Weighted Anderson clusters for a spin-½ Heisenberg strip with two sites, three triangles and one square per cell

Each cell n ∈ ℤ has spins aₙ and bₙ of length ½ (ħ = 1), and

H = Σₙ [aₙ·bₙ + bₙ·aₙ₊₁ + aₙ·aₙ₊₁ + aₙ·aₙ₊₂ + bₙ·bₙ₊₁].

Bound the ground-state energy per cell, e, by sharing each coupling among its copies in a finite cluster, equally and then optimally.

Gaps come from the printed, rounded bounds.

If the translates of K add up to H, then e is at least K's lowest level. All bounds are verified and rounded outwards. On the consecutive sites a₁, b₁, a₂, b₂, a₃ (written a₁…a₃), equal shares give

K = (1/2) (a₁·b₁ + a₂·b₂ + b₁·a₂ + b₂·a₃ + a₁·a₂ + a₂·a₃) + a₁·a₃ + b₁·b₂.

The sectors of K begin at −(3 + 2√3)/4 ≈ −1.61603 for total spin ½ (5 multiplets), −0.5 for 3/2 (4) and 1.25 for 5/2 (1). So e ≥ −1.617.

The lowest multiplet has ⟨a₁·b₁⟩ = −0.25 and ⟨a₂·b₂⟩ = 0.00; ⟨b₁·a₂⟩ = 0.00 and ⟨b₂·a₃⟩ = −0.25. To first order, moving part of a positive coupling to a copy with a higher mean raises the level. Optimizing and rounding gives

K = a₂·b₂ + b₁·a₂ + 0.5 a₁·a₂ + 0.5 a₂·a₃ + a₁·a₃ + b₁·b₂.

The sectors of K begin at −1.5 for total spin ½, −0.675 for 3/2 and 1.25 for 5/2. So e ≥ −1.5.

Matrix-product states of bond dimension χ give e ≤ −0.821 (χ = 2), −0.946 (χ = 4), −0.998 (χ = 8), −1.018 (χ = 16), −1.025 (χ = 32) and −1.027 (χ = 48). For 11 of the 19 clusters tried, picked by their results, the table has the lower bound with equal shares, that level's total spin, and the bound with optimized shares. A gap is the distance to −1.027 as a fraction of |e| ≈ 1.027.

cluster | spins | states | equal shares | total spin | gap | optimized | gap | time
a₁…a₃ | 5 | 32 | −1.617 | ½ | 57% | −1.5 | 46% | 0.02 s
a₁…b₃ | 6 | 64 | −1.542 | 0 | 50% | −1.336 | 30% | 0.03 s
a₁…a₄ | 7 | 128 | −1.399 | ½ | 36% | −1.326 | 29% | 0.04 s
a₁…b₄ | 8 | 256 | −1.409 | 0 | 37% | −1.326 | 29% | 0.1 s
a₁…a₅ | 9 | 512 | −1.277 | ½ | 24% | −1.137 | 11% | 0.2 s
a₁…b₅ | 10 | 1024 | −1.257 | 0 | 22% | −1.116 | 8.7% | 0.3 s
a₁…a₆ | 11 | 2048 | −1.217 | ½ | 19% | −1.104 | 7.5% | 0.5 s
a₁…b₆ | 12 | 4096 | −1.209 | 0 | 18% | −1.099 | 7.0% | 1 s
a₁…a₇ | 13 | 8192 | −1.171 | ½ | 14% | −1.089 | 6.0% | 1 s
b₁…b₇ | 13 | 8192 | −1.180 | ½ | 15% | −1.095 | 6.6% | 2 s
a₁…b₇ | 14 | 16384 | −1.164 | 0 | 13% | −1.086 | 5.7% | 6 s

So −1.086 ≤ e ≤ −1.027. The lower bound comes from the row a₁…b₇, by a separate certificate that is not printed. Optimized, a₁…a₅ already beats the −1.164 of 14 spins with equal shares.

On a₁…b₇, the rounded shares below, listed from left to right, prove e ≥ −1.093. This cluster's −1.086 in the table above uses the shares before rounding. At the optimum, some state of the lowest level gives all copies of a term one mean. The means are uncertified.

term | copies' means at equal shares | new shares | common mean at the optimum | trial state
aₙ·bₙ | −0.41, −0.06, −0.01, −0.06, −0.19, −0.12, −0.12 | −0.01, 0.08, 0.25, 0.28, 0.27, 0.09, 0.04 | −0.122 | −0.051
bₙ·aₙ₊₁ | −0.25, −0.15, −0.10, −0.01, −0.22, −0.01 | 0.04, 0.24, 0.27, 0.29, 0.11, 0.05 | −0.130 | −0.194
aₙ·aₙ₊₁ | 0.04, −0.20, 0.05, −0.20, 0.15, −0.41 | 0.05, 0.16, 0.27, 0.27, 0.18, 0.07 | −0.079 | −0.108
aₙ·aₙ₊₂ | −0.46, −0.46, −0.35, −0.38, −0.42 | 0.15, 0.16, 0.34, 0.17, 0.18 | −0.395 | −0.320
bₙ·bₙ₊₁ | −0.29, −0.45, −0.42, −0.39, −0.23, −0.58 | 0.08, 0.21, 0.26, 0.26, 0.15, 0.04 | −0.360 | −0.354

Periodic rings have the uncertified energies per cell −1.0455 for 6 cells (inside [−1.086, −1.027]), −1.0699 for 7 (inside) and −1.0649 for 8 (inside).

With coupling J on bₙ·bₙ₊₁, the cluster a₁…a₃ has these rounded best shares. The upper bounds use χ ≤ 16.

J | equal-share bound | shares of aₙ·bₙ | bₙ·aₙ₊₁ | aₙ·aₙ₊₁ | e ≥ | e ≤
0.25 | −1.264 | 0.58, 0.42 | 0.42, 0.58 | 0.5, 0.5 | −1.216 | −0.913
0.5 | −1.287 | 0.45, 0.55 | 0.55, 0.45 | 0.5, 0.5 | −1.256 | −0.928
1.5 | −1.965 | 0, 1 | 1, 0 | 0.5, 0.5 | −1.875 | −1.206
2 | −2.323 | 0, 1 | 1, 0 | 0.5, 0.5 | −2.25 | −1.410